An acceptor in a spherical valence band without spin–orbit coupling

The Luttinger parameters are γ₁ = 1 and γ₂ = γ₃ = −0.2. With spin-1 matrices J, in effective atomic units, H = 0.1p² + 0.6(p·J)² − 1/r. Enclose E, the lowest level with total angular momentum F = 3 and even parity, in the 3D continuum.

Bounds are rounded outwards (lower ones down, upper ones up), and each ε up to which W ≥ 0 is proved is rounded down. Gaps and percentages come from the printed numbers.

The bands' inverse masses are 1.4 and 0.2. The kinetic energy is ½p·Gp for a 9×9 matrix G, whose symmetric choice has eigenvalues −1, 0.8 (×5) and 2 (×3). The momenta commute, so 0.6iε_abc J_c can be added to G_ab for free, which makes them 0.2 (×6) and 2.6 (×3).

The kinetic energy is at least 0.1p², and the sector's lowest Coulomb level has n = 3, so E ≥ −1/(2·0.2·3²) ≥ −0.2778. From above, the trial function r² e^(−λr) with nℓ = 3d has ⟨H⟩ = (31/70)λ² − (1/3)λ, and λ = 0.38 gives E ≤ −0.0627.

To prove E ≥ ε, show that H − ε has no negative eigenvalue. For a share t of the kinetic energy, write H − ε = [t(p² + λ²)/2 − 1/r] + W. The bracket is diagonal in the Sturmians, which are Coulomb functions with the common exponent λ and ⟨1/r⟩ = 1. Its entries are tλn − 1, with n = radial nodes + ℓ + 1, so only the first few are negative. W is a sum of squares ‖Xψ‖². Projecting each Xψ on a few Sturmians can only lower it, and leaves a finite matrix (Bazley–Fox).

Take t = 0.19, λ = 1.4 and ε = −0.1863, so that W = ½p·(G − 0.19)p + 0.0001. Drop the last term, which is positive. Let c₁ to c₈ be ψ's coefficients on (nℓ) = 3d, 4d, 5d, 5g, 6d, 6g, 7d, 7g. The bracket is nonnegative on all others, and on these it gives
  −0.202c₁² + 0.064c₂² + 0.33c₃² + 0.33c₄² + 0.596c₅² + 0.596c₆² + 0.862c₇² + 0.862c₈².
Projected on n ≤ 6, the term in p·(G − t)p adds
  1.449(c₁ + 0.3844c₂ − 0.06381c₃ − 1.096c₄ − 0.1250c₅ − 0.4158c₆ − 0.06252c₇ − 0.1625c₈)²
  + 1.605(c₂ + 0.4017c₃ + 0.05715c₄ − 0.3253c₅ − 1.082c₆ − 0.1627c₇ − 0.4228c₈)²
  + 1.464(c₃ + 0.1423c₄ + 0.005017c₅ + 0.001106c₆ − 0.4049c₇ − 1.052c₈)²
  + 0.05925(c₄ + 0.2211c₆ − 0.04056c₈)²
  + 0.01796(c₅ + 0.2204c₆ + (2/3)c₇ + 0.5169c₈)²
  + 0.04682(c₆ + (√22/11)c₈)²
  + 0.007000(c₇)²
  + 0.03729(c₈)².
The sum has the diagonal 1.25, 1.88, 2.06, 2.16, 0.806, 2.78, 1.17, 2.86. Eliminating c₈ down to c₁ gives the pivots 2.86, 0.966, 2.51, 0.656, 2.03, 0.809, 0.440, 0.053. With no negative pivots, E ≥ −0.1863.

Now every square is projected on n ≤ N + 1. The upper bound is Rayleigh–Ritz's on n ≤ N, with its own λ, and both are checked in interval arithmetic.
N | functions | λ | t | lower | upper | gap/binding | seconds, given λ
3 | 1 | 1.4 | 0.184 | −0.182 | −0.06 | 0.70 | 0.09
4 | 2 | 1.3 | 0.198 | −0.177 | −0.06 | 0.67 | 0.09
5 | 4 | 1.3 | 0.199 | −0.17368 | −0.1723 | 0.0080 | 0.1
7 | 8 | 1.3 | 0.198 | −0.173460 | −0.173317 | 8.2e-4 | 0.1
9 | 12 | 1.3 | 0.198 | −0.173428 | −0.173403 | 1.4e-4 | 0.1
12 | 18 | 1.3 | 0.198 | −0.1734190 | −0.1734154 | 2.1e-5 | 0.1
16 | 26 | 1.3 | 0.198 | −0.17341726 | −0.17341679 | 2.7e-6 | 0.1
22 | 38 | 1.3 | 0.198 | −0.173416970 | −0.173416922 | 2.8e-7 | 0.1
The binding energy obeys 0.173416922 ≤ −E ≤ 0.173416970, and relative gaps use its lower end. The earlier lower bounds fall short of the best upper one by 60% (heaviest mass) and 7.4% (the worked projection).

At N = 12 and λ = 1.3, a small t leaves more Sturmians with tλn < 1, and a large t makes W ≥ 0 fail sooner:
t | 1/(tλ) | W ≥ 0 is proved up to ε = | lower
0.02 | 38.5 | −0.0169 | none found
0.05 | 15.4 | −0.0423 | none found
0.1 | 7.69 | −0.0845 | −0.173434
0.19 | 4.05 | −0.1606 | −0.1734198
0.198 | 3.89 | −0.1674 | −0.1734190

The best Ritz function's moments (uncertified), with the first trial's in brackets, are ⟨1/r⟩ ≈ 0.347 (0.127), ⟨r⟩ ≈ 3.46 (9.21) and ⟨p²⟩ ≈ 1.65 (0.144). The weights of ℓ = 2 and 4 are 0.5437 and 0.4563.

Other levels, bounded the same way:
sector | level | lower | upper | level − E ≥ | ≤
F = 1, even | 1 | −1.01231 | −1.01225 | −0.83890 | −0.83883
F = 2, odd | 1 | −0.33662 | −0.33661 | −0.16321 | −0.16319

Varying a factor on γ₂ and γ₃:
factor | binding at least | at most
0.3 | 0.06051 | 0.06052
0.6 | 0.07617 | 0.07618
0.9 | 0.12723 | 0.12724
1 | 0.17341 | 0.17342